Rotating before bounding: a compass model in a field on an open chain of four sites

Each site has a spin ½ with Pauli matrices X, Y, Z, and a string is a product of these. Enclose the lowest eigenvalue E₀ of
  (a) H = −3X₁X₂ − 4Z₂Z₃ − 3X₃X₄ − X₁ − X₂ − X₃ − X₄
  (b) H = 2X₁X₂ + 2Z₂Z₃ + 2X₃X₄ − Y₁ − Y₂ − Y₃ − Y₄
  (c) H = −2X₁X₂ − Z₂Z₃ − 2X₃X₄ − 2Y₁ − 2Y₂ − 2Y₃ − 2Y₄

Bounds, including intermediate ones, are rounded outwards (lower ones down, upper ones up). Percentages come from the rounded numbers as printed.

(a) A sum Σ aP of mutually anticommuting strings squares to Σ a², so it is at least −√(Σ a²). Splitting the terms into such groups,
  −4Z₂Z₃ − 3X₃X₄ ≥ −√(16 + 9) = −5
  −X₁ − X₂ − 3X₁X₂ − X₃ − X₄ ≥ −7 (term by term)
and E₀ ≥ −12.

A unitary U = exp(iθG/2) keeps the spectrum but changes this bound, so G and θ can be chosen to improve it. A string P that anticommutes with G becomes U†PU = cP + i·sPG, where c = cos θ and s = sin θ. G = X₁Y₂Z₃ with c = 0.6, s = 0.8 sends
  −3X₁X₂ → −1.8X₁X₂ + 2.4Z₂Z₃, −4Z₂Z₃ → −2.4Z₂Z₃ − 3.2X₁X₂, −3X₃X₄ → −1.8X₃X₄ − 2.4X₁Y₂Y₃X₄, −X₂ → −0.6X₂ + 0.8X₁Z₂Z₃, −X₃ → −0.6X₃ − 0.8X₁Y₂Y₃
and gives H′ = −5X₁X₂ − 1.8X₃X₄ − 2.4X₁Y₂Y₃X₄ − X₁ − 0.6X₂ + 0.8X₁Z₂Z₃ − 0.6X₃ − 0.8X₁Y₂Y₃ − X₄.

Grouping again,
  −X₁ ≥ −1
  −0.6X₂ ≥ −0.6
  −5X₁X₂ − 2.4X₁Y₂Y₃X₄ ≥ −5.547
  −0.6X₃ + 0.8X₁Z₂Z₃ ≥ −1
  −0.8X₁Y₂Y₃ − 1.8X₃X₄ ≥ −1.97
  −X₄ ≥ −1
so E₀ ≥ −11.117.

For an upper bound, use the original H and take these blocks side by side (unnormalized, with Z = 1 on ↑):
  |↑⟩ + |↓⟩ on site 1, with ⟨X₁⟩ = 1
  5|↑↑⟩ + 3|↑↓⟩ + 3|↓↑⟩ + 5|↓↓⟩ on sites 2 and 3, with ⟨X₂⟩ = ⟨X₃⟩ = 15/17, ⟨Z₂Z₃⟩ = 8/17
  |↑⟩ + |↓⟩ on site 4, with ⟨X₄⟩ = 1
A term's mean is the product of its parts' means in the blocks. This gives ⟨H⟩ = −3·(15/17) − 4·(8/17) − 3·(15/17) − 1 − 15/17 − 15/17 − 1 = −186/17 ≤ −10.9411.

Hence −11.117 ≤ E₀ ≤ −10.9411, a gap of 1.6% of the trial energy's depth below the spectrum's mean (at 0). Numerically (uncertified) E₀ ≈ −10.9443, so the lower bound has 98% of the slack.

(b) Grouping the terms,
  2X₁X₂ − Y₂ ≥ −√(4 + 1) = −√5
  2Z₂Z₃ − Y₃ + 2X₃X₄ ≥ −√(4 + 1 + 4) = −3
  −Y₁ − Y₄ ≥ −2 (term by term)
and E₀ ≥ −5 − √5 ≥ −7.2361.

G = Z₁X₂ with c = 0.96, s = 0.28 sends
  2X₁X₂ → 1.92X₁X₂ + 0.56Y₁, 2Z₂Z₃ → 1.92Z₂Z₃ − 0.56Z₁Y₂Z₃, −Y₁ → −0.96Y₁ + 0.28X₁X₂, −Y₂ → −0.96Y₂ − 0.28Z₁Z₂
and gives H′ = 2.2X₁X₂ − 0.4Y₁ + 1.92Z₂Z₃ − 0.56Z₁Y₂Z₃ + 2X₃X₄ − 0.96Y₂ − 0.28Z₁Z₂ − Y₃ − Y₄.
G = X₃Z₄ with c = 0.96, s = 0.28 sends
  1.92Z₂Z₃ → 1.8432Z₂Z₃ − 0.5376Z₂Y₃Z₄, −0.56Z₁Y₂Z₃ → −0.5376Z₁Y₂Z₃ + 0.1568Z₁Y₂Y₃Z₄, 2X₃X₄ → 1.92X₃X₄ + 0.56Y₄, −Y₃ → −0.96Y₃ − 0.28Z₃Z₄, −Y₄ → −0.96Y₄ + 0.28X₃X₄
and gives H″ = 2.2X₁X₂ − 0.4Y₁ + 1.8432Z₂Z₃ − 0.5376Z₂Y₃Z₄ − 0.5376Z₁Y₂Z₃ + 0.1568Z₁Y₂Y₃Z₄ + 2.2X₃X₄ − 0.4Y₄ − 0.96Y₂ − 0.28Z₁Z₂ − 0.96Y₃ − 0.28Z₃Z₄.

Grouping again,
  −0.4Y₁ − 0.28Z₁Z₂ ≥ −0.489
  2.2X₁X₂ − 0.96Y₂ + 1.8432Z₂Z₃ − 0.5376Z₂Y₃Z₄ ≥ −3.074
  −0.5376Z₁Y₂Z₃ − 0.96Y₃ + 2.2X₃X₄ ≥ −2.46
  −0.28Z₃Z₄ + 0.1568Z₁Y₂Y₃Z₄ − 0.4Y₄ ≥ −0.513
so E₀ ≥ −6.536.

For an upper bound, use the original H and start from the state with Y₁ = Y₂ = Y₃ = Y₄ = 1. Apply U in turn for
  G = X₂Z₃, c₁ = 21/29, s₁ = 20/29
  G = X₃Z₄, c₂ = 4/5, s₂ = −3/5
  G = Z₁X₂, c₃ = 4/5, s₃ = −3/5
Only products of the fixed strings have nonzero means in the starting state, so ⟨X₁X₂⟩ = s₃ = −3/5, ⟨Z₂Z₃⟩ = −s₁c₂c₃ = −64/145, ⟨X₃X₄⟩ = s₂ = −3/5, ⟨Y₁⟩ = c₃ = 4/5, ⟨Y₂⟩ = c₁c₃ = 84/145, ⟨Y₃⟩ = c₁c₂ = 84/145, ⟨Y₄⟩ = c₂ = 4/5. This gives ⟨H⟩ = 2·(−3/5) + 2·(−64/145) + 2·(−3/5) − 4/5 − 84/145 − 84/145 − 4/5 = −876/145 ≤ −6.0413.

Hence −6.536 ≤ E₀ ≤ −6.0413, a gap of 8.2% of the trial energy's depth below the spectrum's mean (at 0). Numerically E₀ ≈ −6.1554, so the lower bound has 77% of the slack.

(c) Grouping the terms,
  −2X₁X₂ − 2Y₂ ≥ −√(4 + 4) = −2√2
  −Z₂Z₃ − 2Y₃ − 2X₃X₄ ≥ −√(1 + 4 + 4) = −3
  −2Y₁ − 2Y₄ ≥ −4 (term by term)
and E₀ ≥ −7 − 2√2 ≥ −9.8285.

G = Z₁X₂ with c = 0.6, s = 0.8 sends
  −2X₁X₂ → −1.2X₁X₂ − 1.6Y₁, −Z₂Z₃ → −0.6Z₂Z₃ + 0.8Z₁Y₂Z₃, −2Y₁ → −1.2Y₁ + 1.6X₁X₂, −2Y₂ → −1.2Y₂ − 1.6Z₁Z₂
and gives H′ = 0.4X₁X₂ − 2.8Y₁ − 0.6Z₂Z₃ + 0.8Z₁Y₂Z₃ − 2X₃X₄ − 1.2Y₂ − 1.6Z₁Z₂ − 2Y₃ − 2Y₄.
G = X₃Z₄ with c = 0.6, s = 0.8 sends
  −0.6Z₂Z₃ → −0.36Z₂Z₃ + 0.48Z₂Y₃Z₄, 0.8Z₁Y₂Z₃ → 0.48Z₁Y₂Z₃ − 0.64Z₁Y₂Y₃Z₄, −2X₃X₄ → −1.2X₃X₄ − 1.6Y₄, −2Y₃ → −1.2Y₃ − 1.6Z₃Z₄, −2Y₄ → −1.2Y₄ + 1.6X₃X₄
and gives H″ = 0.4X₁X₂ − 2.8Y₁ − 0.36Z₂Z₃ + 0.48Z₂Y₃Z₄ + 0.48Z₁Y₂Z₃ − 0.64Z₁Y₂Y₃Z₄ + 0.4X₃X₄ − 2.8Y₄ − 1.2Y₂ − 1.6Z₁Z₂ − 1.2Y₃ − 1.6Z₃Z₄.

Grouping again,
  −2.8Y₁ − 1.6Z₁Z₂ + 0.48Z₁Y₂Z₃ ≥ −3.261
  0.4X₁X₂ − 1.2Y₂ ≥ −1.265
  −0.36Z₂Z₃ − 1.2Y₃ + 0.4X₃X₄ ≥ −1.316
  −1.6Z₃Z₄ + 0.48Z₂Y₃Z₄ − 0.64Z₁Y₂Y₃Z₄ − 2.8Y₄ ≥ −3.323
so E₀ ≥ −9.165.

For an upper bound, use the original H and start from the state with Y₁ = Y₂ = Y₃ = Y₄ = 1. Apply U in turn for
  G = X₃Z₄, c₁ = 15/17, s₁ = 8/17
  G = X₁Z₂, c₂ = 15/17, s₂ = 8/17
  G = X₂Z₃, c₃ = 40/41, s₃ = −9/41
Then ⟨X₁X₂⟩ = s₂ = 8/17, ⟨Z₂Z₃⟩ = −c₂s₃ = 135/697, ⟨X₃X₄⟩ = s₁c₃ = 320/697, ⟨Y₁⟩ = c₂ = 15/17, ⟨Y₂⟩ = c₂c₃ = 600/697, ⟨Y₃⟩ = c₁c₃ = 600/697, ⟨Y₄⟩ = c₁ = 15/17. This gives ⟨H⟩ = −2·(8/17) − 135/697 − 2·(320/697) − 2·(15/17) − 2·(600/697) − 2·(600/697) − 2·(15/17) = −6291/697 ≤ −9.0258.

Hence −9.165 ≤ E₀ ≤ −9.0258, a gap of 1.5% of the trial energy's depth below the spectrum's mean (at 0). Numerically E₀ ≈ −9.0439, so the lower bound has 87% of the slack.